Five neutrons in the 0j15/2 shell with a Gaussian force: bounds on the ground state

Five neutrons occupy one j = 15/2 orbit, a finite basis of 16 states. In MeV,
H = −2 n₀ − 1.48 n₂ − 0.81 n₄ − 0.36 n₆ − 0.07 n₈ + 0.16 n₁₀ + 0.43 n₁₂ + 0.94 n₁₄,
where n_J counts the pairs of angular momentum J = 0, 2, …, 14. The pair energies come, scaled and rounded, from an attraction ∝ exp(−r²/μ²) in even partial waves, and a repulsion half as strong in odd ones, with μ = 1.5 in units of the oscillator length. Bound E, the lowest of the 190 levels with any total spin I.

Bounds are rounded outwards (lower ones down, upper ones up), and the certificate's collected terms down. Gaps and percentages come from the printed numbers.

⟨H⟩ depends only on the mean n_J ≥ 0, so minimizing it under any conditions that every state obeys bounds E from below. There are 5·4/2 = 10 pairs, so E ≥ 10·(−2) = −20. That minimum has n₀ = 10.

The square of the rank-k multipole operator (k = 1, …, 15) can't be negative. Recoupled into pairs, it is G_k = 5 + 2 Σ R_k(J) n_J ≥ 0, with R_k(J) = −16{15/2 15/2 J; 15/2 15/2 k} (a 6j symbol). With v particles unpaired (the seniority), the quasi-spin Casimir gives n₀ = (5 − v)(13 − v)/32. The levels divide into 1 with v = 1, 27 with v = 3 and 162 with v = 5, so n₀ ≤ 3/2.

Of these 16 inequalities the minimum violates nine. Each step imposes the violated one that raises the bound most. Only the closest runners-up are named, and bounds come from the unrounded minima.
1. G₁ = 5 − (510 n₀ + 486 n₂ + 430 n₄ + 342 n₆ + 222 n₈ + 70 n₁₀ − 114 n₁₂ − 330 n₁₄)/255 is −15 there. Imposing G₁ ≥ 0 gives E ≥ −6.62, at n₀ = 305/56 and n₁₄ = 255/56. In its place, G₁₅ (which was −15) would give −7.44, G₃ (which was −15) would give −10.31 and G₅ (which was −15) would give −13.66.
2. G₁₅ ≈ 5 − 2 n₀ − 1.3725 n₂ − 0.5635 n₄ − 0.1342 n₆ − 0.0175 n₈ − 0.0011 n₁₀ − 3×10⁻⁵ n₁₂ − 2×10⁻⁷ n₁₄ is −5.89 there. Imposing G₁₅ ≥ 0 gives E ≥ −3.07, at n₀ ≈ 2.36, n₆ ≈ 2.06 and n₁₂ ≈ 5.57. In its place, G₃ (which was −8.5) would give −3.39, n₀ ≤ 3/2 would give −4.85 and G₇ (which was −7.4) would give −5.01.
3. G₃ = 5 − (881790 n₀ + 642694 n₂ + 194470 n₄ − 236642 n₆ − 400722 n₈ − 164970 n₁₀ + 294294 n₁₂ + 248430 n₁₄)/440895 is −2.3 there. Imposing G₃ ≥ 0 gives E ≥ −3.01, at n₀ ≈ 2.50, n₁₀ ≈ 4.79, n₁₂ ≈ 2.60 and n₁₄ ≈ 0.115. In its place, G₉ (which was −3.2) would give −3.05.
4. Imposing n₀ ≤ 3/2 gives E ≥ −2.81, at n₀ = 3/2, n₂ ≈ 1.453, n₁₀ ≈ 4.525, n₁₂ ≈ 1.477 and n₁₄ ≈ 1.045. In its place, G₁₁ (which was −3.3) would give −2.84.
5. G₅ = 5 − (25194 n₀ + 9386 n₂ − 8758 n₄ − 7462 n₆ + 6738 n₈ + 4914 n₁₀ − 9438 n₁₂ + 11154 n₁₄)/12597 is −0.666 there. Imposing G₅ ≥ 0 gives E ≥ −2.78, at n₀ = 3/2, n₂ ≈ 1.36, n₁₀ ≈ 4.48, n₁₂ ≈ 1.91 and n₁₄ ≈ 0.751.
Now all 16 hold, and G₁₅ is no longer tight. For a certificate, subtract the conditions with rounded multipliers, collect terms, and give all 10 pairs the lowest coefficient:
H ≥ H − 0.681 G₁ − 0.277 G₃ − 0.232 (3/2 − n₀) − 0.0587 G₅
≥ −5.4315 + 0.2654 n₀ + 0.2654 n₂ + 0.4197 n₄ + 0.3698 n₆ + 0.3025 n₈ + 0.2661 n₁₀ + 0.2664 n₁₂ + 0.2667 n₁₄
≥ −5.4315 + 10·0.2654 ≥ −2.78.
Leaving out one group at a time, the linear program falls to −15.53 without the odd-rank G_k and to −2.82 without seniority, and can spare the even-rank G_k.

Trial states in this sector bound E from above. The one of seniority 1, with n_J ≈ 1.50, 0.36, 0.64, 0.93, 1.21, 1.50, 1.79, 2.07, gives E ≤ −1.51. The best vector in 190 determinants (10 ms), with n_J ≈ 1.46, 0.51, 0.39, 0.74, 1.26, 1.82, 2.11, 1.70, gives E ≤ −1.54. The best vector's excess of 1.24 MeV over −2.78 comes from the certificate's terms (multiplier times value in the unrounded state), led by 0.681·1.00 for G₁ (55%), 0.277·1.03 for G₃ (23%), 0.1044·0.743 for n₆ (6%), 0.0587·1.11 for G₅ (5%) and 0.1543·0.390 for n₄ (5%).

For O of the form a†a†a† (T1) or a†a†a (T2), the three-body terms of O†O + OO† ≥ 0 cancel, which leaves 40 matrix conditions on the n_J, of size ≤ 8. Step 5 violates 19, above all T2 at rank 9/2. That one implies −90 n₀ − 41 n₂ + 38 n₄ + 122 n₆ + 29 n₈ + 2 n₁₀ + 65 n₁₂ − 34 n₁₄ ≥ 0, where step 5 has −83, and this cut alone gives −2.70. With all 40, a minimum (uncertified) has n_J ≈ 1.50, 1.13, 0.00, 0.17, 1.26, 2.49, 2.68, 0.76.
conditions | E ≥ | gap | time
sum rules | −20.00 | 594% | <1 ms
linear program | −2.78 | 40% | 1 ms
+ T1 | −2.78 | 40% | 20 ms
+ T2 | −2.57 | 33% | 60 ms
Gaps to the upper bound are shares of the 3.11 MeV of binding below 1.57, the mean energy of all states. So −2.57 ≤ E ≤ −1.54 MeV, with the lower bound from the T2 row, whose own certificate isn't printed.

For neighbouring particle numbers, the two lower bounds and the upper one are:
neutrons | levels | linear program | + T1, T2 | E ≤
3 | 28 | −2.46 | −2.34 | −1.38
4 | 86 | −2.84 | −2.81 | −2.77
5 | 190 | −2.78 | −2.57 | −1.54
6 | 338 | −2.51 | −2.33 | −2.31
7 | 468 | −1.88 | −1.50 | −0.45
The second difference E(4) + E(6) − 2E(5) is therefore between −2.06 and 0.06 MeV. Its sign is left open.